Proving the ground-state spin of a six-site cluster with nine bonds as the repulsion varies

The six sites have one orbital each, and the nine bonds are 1–2–3–4–5–6, 1–4, 1–6, 2–4 and 2–5. The Hamiltonian is H = −t Σ hᵢⱼ + U Σ nᵢ↑nᵢ↓ + V Σ (nᵢ − 1)(nⱼ − 1), where hᵢⱼ = Σσ (c†ᵢσ cⱼσ + h.c.) hops along a bond. Here t = 1 and V = 1.5 on the bonds, so energies are in units of t.

E(S) is the finite model's lowest energy with seven electrons and total spin S. Which spin is lowest at each point of 8 ≤ U ≤ 24?

Lower bounds are rounded down, intervals where the spin is proved are rounded inwards, and those that contain a crossing outwards. Percentages come from the printed intervals.

The one-electron levels are −3.189, −0.835, 0, 0.627, 1 and 2.396, so seven free electrons leave an open shell, with one in the orbital at 0.627. Values on a grid prove nothing in between, but each E is a minimum of functions linear in U, and so is concave. It therefore lies above the chord through any two lower bounds, between their points, and below the straight line ⟨H(U)⟩ of any one trial state, whose slope is that state's number of doubly occupied sites. The lower bounds below come from verified Cholesky factorizations (the numbers of multiplets are 210 for S = 1/2 and 84 for S = 3/2; 0.2 s in all), and the lines from the lowest state at each point, rounded upwards.

U | E(1/2) ≥ | line above E(1/2) | E(3/2) ≥ | line above E(3/2) | other spins ≥
8 | 3.9049 | −5.3668 + 1.159U | 3.9773 | −5.2412 + 1.1524U | 4.8112
10 | 6.1612 | −4.8669 + 1.1029U | 6.2168 | −4.7165 + 1.0934U | 6.8112
12 | 8.3319 | −4.5158 + 1.0707U | 8.3684 | −4.3673 + 1.0614U | 8.8112
14 | 10.4521 | −4.2626 + 1.0511U | 10.4709 | −4.1273 + 1.0428U | 10.8112
16 | 12.5407 | −4.0738 + 1.0385U | 12.5440 | −3.9548 + 1.0312U | 12.8112
18 | 14.6084 | −3.9289 + 1.0299U | 14.5982 | −3.8259 + 1.0236U | 14.8112
24 | 20.7402 | −3.6469 + 1.0162U | 20.6985 | −3.5829 + 1.0118U | 20.8112

The lines above E(3/2) from U = 18 and 24 meet at U ≈ 20.5932, at a height of 17.2533. The nearest rival chord, under E(1/2), is at 17.2586 there and clears both ends too, so S = 3/2 on that whole interval. Between U = 16 and 18, the chord under E(3/2) minus the line −4.0738 + 1.0385U above E(1/2) goes from 0.0018 to −0.0210, which gives S = 1/2 from 16 up to 16.15. Between U = 18 and 16, the chord under E(1/2) minus the line −3.8259 + 1.0236U above E(3/2) goes from 0.0095 to −0.0110, which gives S = 3/2 from 18 down to 17.08. The points were chosen one at a time, each near the middle of a long stretch that was still open. Using every interval's chords and the lines from its two ends, they decide this much:

point added | proved | share of the range left open
8 and 24 | S = 1/2 on (8, 8.63); S = 3/2 on (23.02, 24) | 90%
16 | S = 1/2 on (8, 8.81) and (15.95, 16.09); S = 3/2 on (20.97, 24) | 75%
12 | S = 1/2 on (8, 9.17), (10.68, 13.33) and (15.67, 16.09); S = 3/2 on (20.97, 24) | 55%
18 | S = 1/2 on (8, 9.17), (10.68, 13.33) and (15.67, 16.15); S = 3/2 on (17.08, 24) | 30%
14 | S = 1/2 on (8, 9.17) and (10.68, 16.15); S = 3/2 on (17.08, 24) | 15%
10 | S = 1/2 on (8, 16.15); S = 3/2 on (17.08, 24) | 5.8%

The doublet and the quartet cross somewhere in 16.15 ≤ U ≤ 17.08. At U = 16 their lines' slopes are 1.0385 and 1.0312, so raising U favours the quartet.